What an optimal P, Q and G certificate looks like: AlF⁻ at 2.20 Å (doublet), in 6-31G*

AlF⁻, with its nuclei 2.20 Å apart along z. We keep 11 electrons in 26 localized ROHF/6-31G* orbitals of the doublet, and freeze 12 core electrons. Filled in Hartree–Fock: 1 = s(Al), 2 = s(F), 3 = pz(F), 4 = px(F), 5 = py(F). Half filled: 6 = px(Al). Empty: 7 = py(Al), 8 = pz(Al). Outer (empty, and beyond the valence shells): 9–17 = s, px, py, pz, dxy, dyz, dz², dxz, dx²−y² on Al; 18–26 = s, px, py, pz, dxy, dyz, dz², dxz, dx²−y² on F.

H is the Hamiltonian in these orbitals, defined by its integrals rounded to doubles, and E₀ is its lowest doublet energy, in this finite basis and not the continuum. Energies are in millihartree, measured from the Hartree–Fock energy, rounded to −341.32148 hartree. Hartree–Fock means the solution that our iterations reach, which need not be the lowest. Bounds are proved, rounding errors included, and other numbers are only computed. The bounds are rounded outwards, and the windows between them come from the printed numbers. A solve can stop short of its optimum, usually by under 0.1 millihartree, so two solves of the same program can differ slightly.

A lower bound L comes from a semidefinite program that writes H − L as a sum of squares, plus terms that vanish at this electron number and spin. The P, Q and G conditions supply the squares O†O in which O is a sum of terms a_p a_q (P), of terms a†_p a†_q (Q), or of terms a†_p a_q and a constant (G). We take the state with S_z = S.

An upper bound comes from a trial state, for which we try two or more choices of orbitals and starting point, suggested by a rough solve of a larger program that also has squares of cubic operators, and keep the most promising. Apart from the bound, we compute the state's second-order perturbation correction, from a random sample of its terms if there are too many to sum.

A selected-CI trial state of about 2 million determinants in localized orbitals gives E₀ ≤ −240.0, and second-order perturbation theory would lower its energy by 0.20. P, Q and G give E₀ ≥ −292.1, so the window between the bounds is 52.1 wide.

Each condition splits into blocks by the spin of O. Orbitals are numbered as above, with their spins. Every term of G has its Hartree–Fock mean subtracted. A block's weight is the sum of its squared coefficients, its rank counts its orthogonal squares that weigh over 1 millihartree, and its slack is the mean of its squares in the trial state. The slacks add up to the window, apart from rounding.
block | rank | weight | slack
same-spin P | 323 | 34000 | 6.34
opposite-spin P | 379 | 36000 | 11.21
same-spin Q | 7 | 210 | 0.23
opposite-spin Q | 15 | 2400 | 4.46
spin-conserving G | 179 | 38000 | 23.89
spin-flip G | 136 | 9600 | 5.93

Let Z be a block's Gram matrix, so that its squares sum to Σ Z_AB A†B over its terms A and B. A term's weight is Z_AA. Completing the square on A splits off Z_AA O†O, with O = Σ_B (Z_AB/Z_AA) B. The bound is tight only if O nearly annihilates the ground state. If Hartree–Fock dominates that state, O is built mostly of terms that annihilate Hartree–Fock, and uses the other terms X to cancel what correlation leaves. If X is nearly orthogonal to the rest of those, its best coefficient is about −Σ_B c_B ⟨X†B⟩/⟨X†X⟩, where the c_B are the coefficients of the terms that annihilate Hartree–Fock. Below, means are in the trial state, in thousandths.

Same-spin P. Here are some of its heaviest terms.
term | orbitals | weight
a24↓ a3↓ | outer dz²(F) and pz(F) | 420
a19↓ a4↓ | outer px(F) and px(F) | 410
a26↓ a5↓ | outer dx²−y²(F) and py(F) | 400
a26↑ a4↑ | outer dx²−y²(F) and px(F) | 400
a24↑ a3↑ | outer dz²(F) and pz(F) | 400
a25↑ a4↑ | outer dxz(F) and px(F) | 390
a21↓ a3↓ | outer pz(F) and pz(F) | 380
a23↓ a3↓ | outer dyz(F) and pz(F) | 370

Complete the square on a24↓ a3↓. Its largest terms are these.
term B | orbitals | coefficient | ⟨B†B⟩
a24↓ a3↓ | outer dz²(F) and pz(F) | 1.00 | 0.58
a23↓ a5↓ | outer dyz(F) and py(F) | −0.58 | 0.87
a25↓ a4↓ | outer dxz(F) and px(F) | −0.58 | 0.84
a24↓ a21↓ | outer dz²(F) and outer pz(F) | 0.08 | 0.0078
a21↓ a3↓ | outer pz(F) and pz(F) | −0.06 | 0.56
a21↓ a2↓ | outer pz(F) and s(F) | −0.05 | 5.7
With only the terms that annihilate Hartree–Fock, ⟨O†O⟩ would be 0.28. With all its terms it is 0.28.

Complete the square on a24↑ a3↑. Its largest terms are these.
term B | orbitals | coefficient | ⟨B†B⟩
a24↑ a3↑ | outer dz²(F) and pz(F) | 1.00 | 0.59
a25↑ a4↑ | outer dxz(F) and px(F) | −0.58 | 0.89
a23↑ a5↑ | outer dyz(F) and py(F) | −0.58 | 0.87
a24↑ a21↑ | outer dz²(F) and outer pz(F) | 0.08 | 0.0078
a21↑ a3↑ | outer pz(F) and pz(F) | −0.07 | 0.59
With only the terms that annihilate Hartree–Fock, ⟨O†O⟩ would be 0.29. With all its terms it is 0.29.

Opposite-spin P. Here are some of its heaviest terms.
term | orbitals | weight
a24↑ a24↓ | outer dz²(F) | 310
a25↑ a25↓ | outer dxz(F) | 290
a24↑ a3↓ | outer dz²(F) and pz(F) | 290
a22↑ a22↓ | outer dxy(F) | 280
a3↑ a24↓ | pz(F) and outer dz²(F) | 280
a13↑ a1↓ | outer dxy(Al) and s(Al) | 270
a23↑ a5↓ | outer dyz(F) and py(F) | 260
a4↑ a22↓ | px(F) and outer dxy(F) | 250

Complete the square on a24↑ a24↓. The largest term of O that doesn't annihilate Hartree–Fock is X = a2↑ a2↓, for s(F), with ⟨X†X⟩ = 989. The largest that do are these.
term B | orbitals | coefficient | ⟨B†B⟩ | ⟨X†B⟩
a24↑ a24↓ | outer dz²(F) | 1.00 | 0.63 | −8
a23↑ a23↓ | outer dyz(F) | 0.74 | 0.66 | −8
a25↑ a25↓ | outer dxz(F) | 0.74 | 0.67 | −8
a21↑ a21↓ | outer pz(F) | 0.23 | 1.5 | −9
a22↑ a22↓ | outer dxy(F) | 0.15 | 0.69 | −8
These suggest −(−1.00·8 − 0.74·8 − 0.74·8 − 0.23·9 − 0.15·8)/989 = 0.023 for the coefficient of X, and the certificate has 0.095.
With only the terms that annihilate Hartree–Fock, ⟨O†O⟩ would be 6.8. With all its terms it is 5.0.

Complete the square on a3↑ a24↓. The largest term of O that doesn't annihilate Hartree–Fock is X = a3↑ a2↓, for pz(F) and s(F), with ⟨X†X⟩ = 974. The largest that do are these.
term B | orbitals | coefficient | ⟨B†B⟩ | ⟨X†B⟩
a3↑ a24↓ | pz(F) and outer dz²(F) | 1.00 | 1.6 | 0
a23↑ a5↓ | outer dyz(F) and py(F) | 0.66 | 1.6 | 0
a25↑ a4↓ | outer dxz(F) and px(F) | 0.66 | 1.6 | 0
a24↑ a3↓ | outer dz²(F) and pz(F) | −0.46 | 1.6 | 0
a4↑ a25↓ | px(F) and outer dxz(F) | −0.21 | 1.6 | 0
a5↑ a23↓ | py(F) and outer dyz(F) | −0.21 | 1.6 | 0
a21↑ a18↓ | outer pz(F) and outer s(F) | 0.13 | 0.68 | −22
a18↑ a21↓ | outer s(F) and outer pz(F) | 0.13 | 0.68 | −11
These suggest −(−0.13·22 − 0.13·11)/974 = 0.004 for the coefficient of X, and the certificate has 0.012.
With only the terms that annihilate Hartree–Fock, ⟨O†O⟩ would be 0.77. With all its terms it is 0.73.

Same-spin Q. Here are some of its heaviest terms.
term | orbitals | weight
a†5↓ a†4↓ | py(F) and px(F) | 39
a†5↑ a†4↑ | py(F) and px(F) | 33
a†4↑ a†3↑ | px(F) and pz(F) | 30
a†5↑ a†3↑ | py(F) and pz(F) | 30
a†5↓ a†3↓ | py(F) and pz(F) | 29

Complete the square on a†5↑ a†4↑. The largest term of O that doesn't annihilate Hartree–Fock is X = a†20↑ a†19↑, for outer py(F) and outer px(F), with ⟨X†X⟩ = 985. The largest that do are these.
term B | orbitals | coefficient | ⟨B†B⟩ | ⟨X†B⟩
a†5↑ a†4↑ | py(F) and px(F) | 1.00 | 1.4 | −23
a†7↑ a†6↑ | py(Al) and px(Al) | 0.13 | 14.9 | 0
a†7↑ a†4↑ | py(Al) and px(F) | −0.08 | 11.6 | −1
a†6↑ a†5↑ | px(Al) and py(F) | 0.06 | 0.44 | −4
a†11↑ a†6↑ | outer py(Al) and px(Al) | 0.03 | 16.4 | 0
These suggest −(−1.00·23 + 0.08·1 − 0.06·4)/985 = 0.024 for the coefficient of X, and the certificate has 0.022.
With only the terms that annihilate Hartree–Fock, ⟨O†O⟩ would be 1.9. With all its terms it is 0.99.

Opposite-spin Q. Here are some of its heaviest terms.
term | orbitals | weight
a†2↑ a†2↓ | s(F) | 360
a†4↑ a†4↓ | px(F) | 200
a†5↑ a†5↓ | py(F) | 200
a†3↑ a†3↓ | pz(F) | 160
a†2↑ a†4↓ | s(F) and px(F) | 130
a†2↑ a†3↓ | s(F) and pz(F) | 120
a†4↑ a†2↓ | px(F) and s(F) | 110
a†5↑ a†2↓ | py(F) and s(F) | 110

Complete the square on a†2↑ a†2↓. The largest term of O that doesn't annihilate Hartree–Fock is X = a†26↑ a†26↓, for outer dx²−y²(F), with ⟨X†X⟩ = 997. The largest that do are these.
term B | orbitals | coefficient | ⟨B†B⟩ | ⟨X†B⟩
a†2↑ a†2↓ | s(F) | 1.00 | 1.2 | −8
a†4↑ a†4↓ | px(F) | 0.42 | 4.1 | −17
a†5↑ a†5↓ | py(F) | 0.42 | 4.9 | −17
a†3↑ a†3↓ | pz(F) | 0.38 | 8.0 | −2
a†18↑ a†2↓ | outer s(F) and s(F) | −0.08 | 5.3 | 0
a†8↑ a†2↓ | pz(Al) and s(F) | −0.07 | 5.3 | 0
a†8↑ a†3↓ | pz(Al) and pz(F) | 0.06 | 16.1 | 0
These suggest −(−1.00·8 − 0.42·17 − 0.42·17 − 0.38·2)/997 = 0.023 for the coefficient of X, and the certificate has 0.050.
With only the terms that annihilate Hartree–Fock, ⟨O†O⟩ would be 9.1. With all its terms it is 4.6.

Spin-conserving G. Here are some of its heaviest terms.
term | orbitals | weight
a†2↓ a18↓ | outer s(F) → s(F) | 590
a†2↑ a18↑ | outer s(F) → s(F) | 540
a†4↓ a19↓ | outer px(F) → px(F) | 480
a†5↓ a20↓ | outer py(F) → py(F) | 480
a†3↓ a24↓ | outer dz²(F) → pz(F) | 480
a†3↑ a24↑ | outer dz²(F) → pz(F) | 470
a†4↑ a19↑ | outer px(F) → px(F) | 460
a†5↑ a20↑ | outer py(F) → py(F) | 460

Complete the square on a†2↓ a18↓. The largest term of O that doesn't annihilate Hartree–Fock is X = a†19↑ a4↑, for px(F) → outer px(F), with ⟨X†X⟩ = 987. The largest that do are these.
term B | orbitals | coefficient | ⟨B†B⟩ | ⟨X†B⟩
a†2↓ a18↓ | outer s(F) → s(F) | 1.00 | 2.9 | −24
a†2↑ a18↑ | outer s(F) → s(F) | 0.76 | 2.9 | −12
a†4↓ a19↓ | outer px(F) → px(F) | 0.52 | 7.2 | −45
a†5↓ a20↓ | outer py(F) → py(F) | 0.52 | 7.0 | −32
a†3↓ a21↓ | outer pz(F) → pz(F) | 0.51 | 5.7 | −28
a†4↑ a19↑ | outer px(F) → px(F) | 0.38 | 7.3 | 0
a†5↑ a20↑ | outer py(F) → py(F) | 0.38 | 7.0 | −23
These suggest −(−1.00·24 − 0.76·12 − 0.52·45 − 0.52·32 − 0.51·28 − 0.38·23)/987 = 0.097 for the coefficient of X, and the certificate has 0.122.
With only the terms that annihilate Hartree–Fock, ⟨O†O⟩ would be 89.0. With all its terms it is 1.3.

Complete the square on a†4↑ a19↑. The largest term of O that doesn't annihilate Hartree–Fock is X = a†19↓ a4↓, for px(F) → outer px(F), with ⟨X†X⟩ = 983. The largest that do are these.
term B | orbitals | coefficient | ⟨B†B⟩ | ⟨X†B⟩
a†4↑ a19↑ | outer px(F) → px(F) | 1.00 | 7.3 | −45
a†4↓ a19↓ | outer px(F) → px(F) | 0.84 | 7.2 | 0
a†2↑ a18↑ | outer s(F) → s(F) | 0.62 | 2.9 | −24
a†5↑ a20↑ | outer py(F) → py(F) | 0.55 | 7.0 | −32
a†3↑ a21↑ | outer pz(F) → pz(F) | 0.52 | 5.6 | −28
These suggest −(−1.00·45 − 0.62·24 − 0.55·32 − 0.52·28)/983 = 0.094 for the coefficient of X, and the certificate has 0.139.
With only the terms that annihilate Hartree–Fock, ⟨O†O⟩ would be 128. With all its terms it is 1.6.

Spin-flip G. Here are some of its heaviest terms.
term | orbitals | weight
a†1↓ a13↑ | outer dxy(Al) → s(Al) | 200
a†3↑ a24↓ | outer dz²(F) → pz(F) | 180
a†3↓ a24↑ | outer dz²(F) → pz(F) | 170
a†4↑ a22↓ | outer dxy(F) → px(F) | 160
a†3↑ a25↓ | outer dxz(F) → pz(F) | 150
a†4↓ a22↑ | outer dxy(F) → px(F) | 140
a†3↓ a25↑ | outer dxz(F) → pz(F) | 130
a†2↑ a2↓ | s(F) | 120

Complete the square on a†1↓ a13↑. The largest term of O that doesn't annihilate Hartree–Fock is X = a†7↓ a6↑, for px(Al) → py(Al), with ⟨X†X⟩ = 958. The largest that do are these.
term B | orbitals | coefficient | ⟨B†B⟩ | ⟨X†B⟩
a†1↓ a13↑ | outer dxy(Al) → s(Al) | 1.00 | 2.9 | 46
a†7↓ a10↑ | outer px(Al) → py(Al) | 0.12 | 7.3 | −12
a†6↓ a11↑ | outer py(Al) → px(Al) | 0.10 | 1.1 | 0
a†9↓ a13↑ | outer dxy(Al) → outer s(Al) | 0.07 | 3.4 | −1
a†15↓ a13↑ | outer dxy(Al) → outer dz²(Al) | 0.07 | 3.4 | 1
a†6↓ a7↑ | py(Al) → px(Al) | −0.07 | 27.6 | 0
a†13↓ a15↑ | outer dz²(Al) → outer dxy(Al) | 0.07 | 2.9 | 0
These suggest −(1.00·46 − 0.12·12 − 0.07·1 + 0.07·1)/958 = −0.047 for the coefficient of X, and the certificate has −0.051.
With only the terms that annihilate Hartree–Fock, ⟨O†O⟩ would be 2.7. With all its terms it is 0.33.

Complete the square on a†2↑ a2↓. The largest term of O that doesn't annihilate Hartree–Fock is X = a†8↑ a1↓, for s(Al) → pz(Al), with ⟨X†X⟩ = 937. The largest that do are these.
term B | orbitals | coefficient | ⟨B†B⟩ | ⟨X†B⟩
a†2↑ a2↓ | s(F) | 1.00 | 4.9 | 0
a†18↑ a18↓ | outer s(F) | 0.41 | 3.4 | 0
a†1↑ a1↓ | s(Al) | −0.33 | 5.5 | −25
a†2↑ a18↓ | outer s(F) → s(F) | 0.30 | 0.88 | 0
a†17↑ a17↓ | outer dx²−y²(Al) | −0.25 | 1.1 | 0
a†13↑ a13↓ | outer dxy(Al) | −0.25 | 1.2 | 0
These suggest −(0.33·25)/937 = −0.009 for the coefficient of X, and the certificate has −0.023.
With only the terms that annihilate Hartree–Fock, ⟨O†O⟩ would be 4.5. With all its terms it is 3.9.